The first gap of the optical superlattice 4 cos 2x + 15 cos 10x

An atom on the infinite line has H = −d²/dx² + V with V = 4 cos 2x + 15 cos 10x, of period π, in recoil units. Bound the gap between bands 1 and 2.

Bounds are rounded outwards (lower ones down, upper ones up). Percentages, and bounds on the gap for this V, come from the printed numbers.

V is even, so by Floquet theory gap n lies between the levels aₙ and bₙ that grow out of cos nx and sin nx. Here they are a₁ and b₁, of antiperiod π. Adding the amplitudes gives V ≥ v = −19.

a₁ is the lowest level among cos x, cos 3x, cos 5x, …, where
V cos x = 2 cos x + 2 cos 3x + 7.5 cos 9x + 7.5 cos 11x
V cos 3x = 2 cos x + 2 cos 5x + 7.5 cos 7x + 7.5 cos 13x
V cos 5x = 2 cos 3x + 7.5 cos 5x + 2 cos 7x + 7.5 cos 15x
V cos 7x = 7.5 cos 3x + 2 cos 5x + 2 cos 9x + 7.5 cos 17x
V cos 9x = 7.5 cos x + 2 cos 7x + 2 cos 11x + 7.5 cos 19x
Twice the mean of f(H − E)g, for f and g up to cos 9x, is the matrix

  [3 − E, 2, 0, 0, 7.5]
  [2, 9 − E, 2, 7.5, 0]
  [0, 2, 32.5 − E, 2, 0]
  [0, 7.5, 2, 49 − E, 2]
  [7.5, 0, 0, 2, 81 − E]

At E = 1.7 its pivots in Gaussian elimination (exact in sign) are 1.30, 4.22, 29.9, 33.9 and −11.8. As one is negative, min–max gives a₁ < 1.7. On the omitted waves H − E ≥ q² + v − E, where q ≥ 11 is the wave number. So the Schur complement is at least the matrix minus Σ uuᵀ/(q² + v − E), with u each wave's column of couplings. For the lower bound take E = 1.1:

omitted | u | denominator
cos 11x | (7.5, 0, 0, 0, 2) | 121 − 19 − 1.1 = 100.9
cos 13x | (0, 7.5, 0, 0, 0) | 169 − 19 − 1.1 = 148.9
cos 15x | (0, 0, 7.5, 0, 0) | 225 − 19 − 1.1 = 204.9
cos 17x | (0, 0, 0, 7.5, 0) | 289 − 19 − 1.1 = 268.9
cos 19x | (0, 0, 0, 0, 7.5) | 361 − 19 − 1.1 = 340.9

The entries that change are
(1, 1): 1.9 − 56.25/100.9 ≈ 1.34252
(1, 5): 7.5 − 15/100.9 ≈ 7.35134
(2, 2): 7.9 − 56.25/148.9 ≈ 7.52223
(3, 3): 31.4 − 56.25/204.9 ≈ 31.12548
(4, 4): 47.9 − 56.25/268.9 ≈ 47.69081
(5, 5): 79.9 − 4/100.9 − 56.25/340.9 ≈ 79.69535

The pivots become 1.34, 4.54, 30.2, 35.3 and 0.594. As none is negative, a₁ ≥ 1.1.

b₁ is the lowest level among sin x, sin 3x, sin 5x, …, where
V sin x = −2 sin x + 2 sin 3x − 7.5 sin 9x + 7.5 sin 11x
V sin 3x = 2 sin x + 2 sin 5x − 7.5 sin 7x + 7.5 sin 13x
V sin 5x = 2 sin 3x − 7.5 sin 5x + 2 sin 7x + 7.5 sin 15x
V sin 7x = −7.5 sin 3x + 2 sin 5x + 2 sin 9x + 7.5 sin 17x
V sin 9x = −7.5 sin x + 2 sin 7x + 2 sin 11x + 7.5 sin 19x
Up to sin 9x the matrix is

  [−1 − E, 2, 0, 0, −7.5]
  [2, 9 − E, 2, −7.5, 0]
  [0, 2, 17.5 − E, 2, 0]
  [0, −7.5, 2, 49 − E, 2]
  [−7.5, 0, 0, 2, 81 − E]

At E = −2.1 its pivots are 1.10, 7.46, 19.1, 42.7 and −0.00172. As one is negative, b₁ < −2.1. For the lower bound take E = −2.7:

omitted | u | denominator
sin 11x | (7.5, 0, 0, 0, 2) | 121 − 19 + 2.7 = 104.7
sin 13x | (0, 7.5, 0, 0, 0) | 169 − 19 + 2.7 = 152.7
sin 15x | (0, 0, 7.5, 0, 0) | 225 − 19 + 2.7 = 208.7
sin 17x | (0, 0, 0, 7.5, 0) | 289 − 19 + 2.7 = 272.7
sin 19x | (0, 0, 0, 0, 7.5) | 361 − 19 + 2.7 = 344.7

The entries that change are
(1, 1): 1.7 − 56.25/104.7 ≈ 1.1628
(1, 5): −7.5 − 15/104.7 ≈ −7.6433
(2, 2): 11.7 − 56.25/152.7 ≈ 11.3316
(3, 3): 20.2 − 56.25/208.7 ≈ 19.9305
(4, 4): 51.7 − 56.25/272.7 ≈ 51.4937
(5, 5): 83.7 − 4/104.7 − 56.25/344.7 ≈ 83.4986

The pivots become 1.16, 7.89, 19.4, 43.6 and 5.51. As none is negative, b₁ ≥ −2.7.

So 3.2 ≤ a₁ − b₁ ≤ 4.4. With other numbers of waves in each sector:

waves | b₁ | a₁ | uncertainty/gap | time
1 | [−10.5, −0.9] | [−11, 4] | 656% | 3 ms
2 | [−2.9, −1.3] | [0.7, 2.4] | 88% | 7 ms
3 | [−2.9, −1.3] | [0.8, 2.4] | 85% | 3 ms
4 | [−2.9, −1.4] | [0.8, 2.3] | 80% | 7 ms
5 | [−2.66, −2.10] | [1.10, 1.62] | 29% | 10 ms
6 | [−2.574, −2.554] | [1.175, 1.216] | 1.6% | 5 ms
7 | [−2.5715, −2.5692] | [1.1797, 1.1823] | 0.13% | 2 ms
8 | [−2.5715, −2.5694] | [1.1797, 1.1822] | 0.12% | 3 ms
9 | [−2.5715, −2.5696] | [1.1798, 1.1816] | 0.099% | 4 ms
10 | [−2.57138, −2.57087] | [1.17989, 1.18037] | 0.026% | 4 ms
11 | [−2.571358, −2.571346] | [1.179915, 1.179941] | 0.0010% | 5 ms

The gap therefore lies in [3.751261, 3.751299].

A band's Wannier function is centred on x = 0 if its two edges have the same parity, and on π/2 otherwise (Kohn, Zak). Certified with up to 24 waves, and rounded outwards:

band | bottom | top | centre
1 | a₀ ≥ −2.68 | b₁ ≤ −2.57 | π/2
2 | a₁ ≥ 1.17 | b₂ ≤ 2.35 | π/2
3 | a₂ ≥ 3.82 | b₃ ≤ 7.18 | π/2

Changing one amplitude:

amplitude of cos 10x | a₁ − b₁
−15 | [3.71, 3.72]
0 | [3.76, 3.77]
7.5 | [3.76, 3.77]
15 | [3.75, 3.76]
30 | [3.67, 3.68]
45 | [3.53, 3.54]